Making a bootstrap see the offset charge of a loop of four Josephson junctions

Superconducting islands 1, 2 and 3 and the ground, 0, are joined by the junctions 1–0 (two pairs at a time), 1–3, 2–0 and 2–3 (flux phase π). A junction of the default area, 1, has capacitance C and Josephson energy 0.5, in units of e²/2C. H = 4(n − g)ᵀc⁻¹(n − g) + V, where c is the capacitance matrix in units of C, nⱼ = −i ∂/∂φⱼ counts Cooper pairs, with no cut-off, the offset charges are g = (0.25, 0, 0.25), and
  V = −0.5 cos φ₂ − 0.5 cos 2φ₁ − 0.5 cos(φ₁ − φ₃) + 0.5 cos(φ₂ − φ₃).
Bound the ground energy E₀.

Bounds, including those on the charging energy, ε and the shift, are rounded outwards (lower ones down, upper ones up). Gaps and percentages come from the printed numbers.

Here c = [2, 0, −1; 0, 2, −1; −1, −1, 2], so the charging energy at g = 0 is 3n₁² + 2n₁n₂ + 4n₁n₃ + 3n₂² + 4n₂n₃ + 4n₃². With the offsets it is 3n₁² + 2n₁n₂ + 4n₁n₃ + 3n₂² + 4n₂n₃ + 4n₃² − 2.5n₁ − 1.5n₂ − 3n₃ + 0.6875. With uⱼ = exp(iφⱼ), n − g has the same commutators as n, so squares alone can't prove more than the ground energy at g = 0. But charges are integers, which makes each of these products P nonnegative:
  n₁(n₁ − 1), n₂(n₂ − 1), n₃(n₃ − 1), (n₁ + n₂)(n₁ + n₂ − 1), (n₁ + n₃)(n₁ + n₃ − 1), (n₂ + n₃)(n₂ + n₃ − 1), (n₁ − n₃)(n₁ − n₃ − 1), (n₁ − n₂)(n₁ − n₂ − 1), (n₂ − n₃)(n₂ − n₃ + 1), (n₁ + n₂ + n₃)(n₁ + n₂ + n₃ − 1)

Subtracting
  0.1n₁(n₁ − 1) + 0.3n₃(n₃ − 1) + (n₁ + n₃)(n₁ + n₃ − 1) + 0.3(n₂ + n₃)(n₂ + n₃ − 1) + (n₁ + n₂ + n₃)(n₁ + n₂ + n₃ − 1)
leaves the charging energy 0.9n₁² + 1.7n₂² + 1.4n₂n₃ + 1.4n₃² − 0.4n₁ − 0.2n₂ − 0.4n₃ + 0.6875, which is at least 0.6144 for all real n. Its offset can only raise the energy, so E₀ ≥ 0.6144 + min ε, where ε is the local energy of any exp F under 0.9n₁² + 1.7n₂² + 1.4n₂n₃ + 1.4n₃² + V. Take
  F = 0.23 cos φ₂ + 0.11 cos 2φ₁ + 0.19 cos(φ₁ − φ₃) − 0.23 cos(φ₂ − φ₃)
  ∂₁F = −0.22 sin 2φ₁ − 0.19 sin(φ₁ − φ₃)
  ∂₂F = −0.23 sin φ₂ + 0.23 sin(φ₂ − φ₃)
  ∂₃F = 0.19 sin(φ₁ − φ₃) − 0.23 sin(φ₂ − φ₃)
  ε = −0.153225 − 0.109 cos φ₂ + 0.0529 cos φ₃ − 0.104 cos 2φ₁ − 0.03762 cos(φ₁ + φ₃) − 0.063 cos(φ₁ − φ₃) + 0.03059 cos(φ₁ − φ₂) + 0.044965 cos 2φ₂ + 0.109 cos(φ₂ − φ₃) − 0.03059 cos(φ₁ + φ₂ − φ₃) + 0.03059 cos(φ₁ − φ₂ − φ₃) − 0.0529 cos(2φ₂ − φ₃) + 0.02178 cos 4φ₁ + 0.03762 cos(3φ₁ − φ₃) + 0.041515 cos(2φ₁ − 2φ₃) − 0.03059 cos(φ₁ + φ₂ − 2φ₃) + 0.044965 cos(2φ₂ − 2φ₃)
A sum of squares proves ε ≥ −0.56, so E₀ ≥ 0.0544. On the charge states (−1, 0, 1), (0, −1, 1), (0, 0, 0), (0, 0, 1), (0, 1, 0), (1, 0, −1),
  H = [3.1875, 0, −0.25, 0, 0, 0; 0, 2.1875, 0.25, −0.25, 0, 0; −0.25, 0.25, 0.6875, 0, −0.25, −0.25; 0, −0.25, 0, 1.6875, 0.25, 0; 0, 0, −0.25, 0.25, 2.1875, 0; 0, 0, −0.25, 0, 0, 4.1875],
and the vector (0.1, −0.17, 1, −0.07, 0.17, 0.07) gives E₀ ≤ 0.564.

Level L imposes ⟨O†O⟩ ≥ 0 on products of up to L of V's exponentials, or up to L − 1 and one charge, and ⟨O†PO⟩ ≥ 0 on products of up to L − 1. The duals are checked exactly. The gap is the distance to the best upper bound, relative to the shift E₀(g) − E₀(0) ≈ 0.654.

L | free moments | lower bound without P | with P | gap | seconds
1 | 41 | −0.31 | 0.11 | 0.63 | 0.05
2 | 468 | −0.1359 | 0.5061 | 0.021 | 16

A trial state with all |nⱼ| ≤ 9 gives E₀ ≤ 0.520. At g = 0, the last bound without P and a similar trial state put E₀(0) in [−0.1359, −0.1343], so the shift lies in [0.6404, 0.6559]. At level 2 the heaviest term with P is about 0.89 O†PO, with P = (n₁ + n₃)(n₁ + n₃ − 1) and O ≈ 1 + 0.1u₂ + 0.1u₂u₃⁻¹, rounded to tenths and without any smaller terms.

kept at level 2 (selected cases) | lower bound | part of the full gain
no P | −0.1359 | 0%
only ⟨P⟩ ≥ 0 | 0.3822 | 80.7%
only single islands' P | 0.2152 | 54.7%
only P = n₁(n₁ − 1) | −0.0171 | 18.5%
only P = n₂(n₂ − 1) | −0.1359 | 0%
only P = n₃(n₃ − 1) | −0.0221 | 17.7%
only P = (n₁ + n₂)(n₁ + n₂ − 1) | −0.0784 | 9.0%
only P = (n₁ + n₃)(n₁ + n₃ − 1) | 0.2585 | 61.4%
only P = (n₂ + n₃)(n₂ + n₃ − 1) | −0.0221 | 17.7%
only P = (n₁ + n₂ + n₃)(n₁ + n₂ + n₃ − 1) | 0.2585 | 61.4%
everything | 0.5061 | 100%

The last optimum without P has ⟨n⟩ = g, and its least ⟨P⟩ is ⟨(n₁ + n₃)(n₁ + n₃ − 1)⟩ = −0.23, which no integer charge allows.

As the first offset varies, with the products P shifted to follow it:

g₁ | E₀, from level 2 and a trial state
0 | [0.0969, 0.1002]
0.2 | [0.4003, 0.4079]
0.4 | [0.529, 0.546]
0.6 | [0.1685, 0.1725]
0.8 | [0.0185, 0.0214]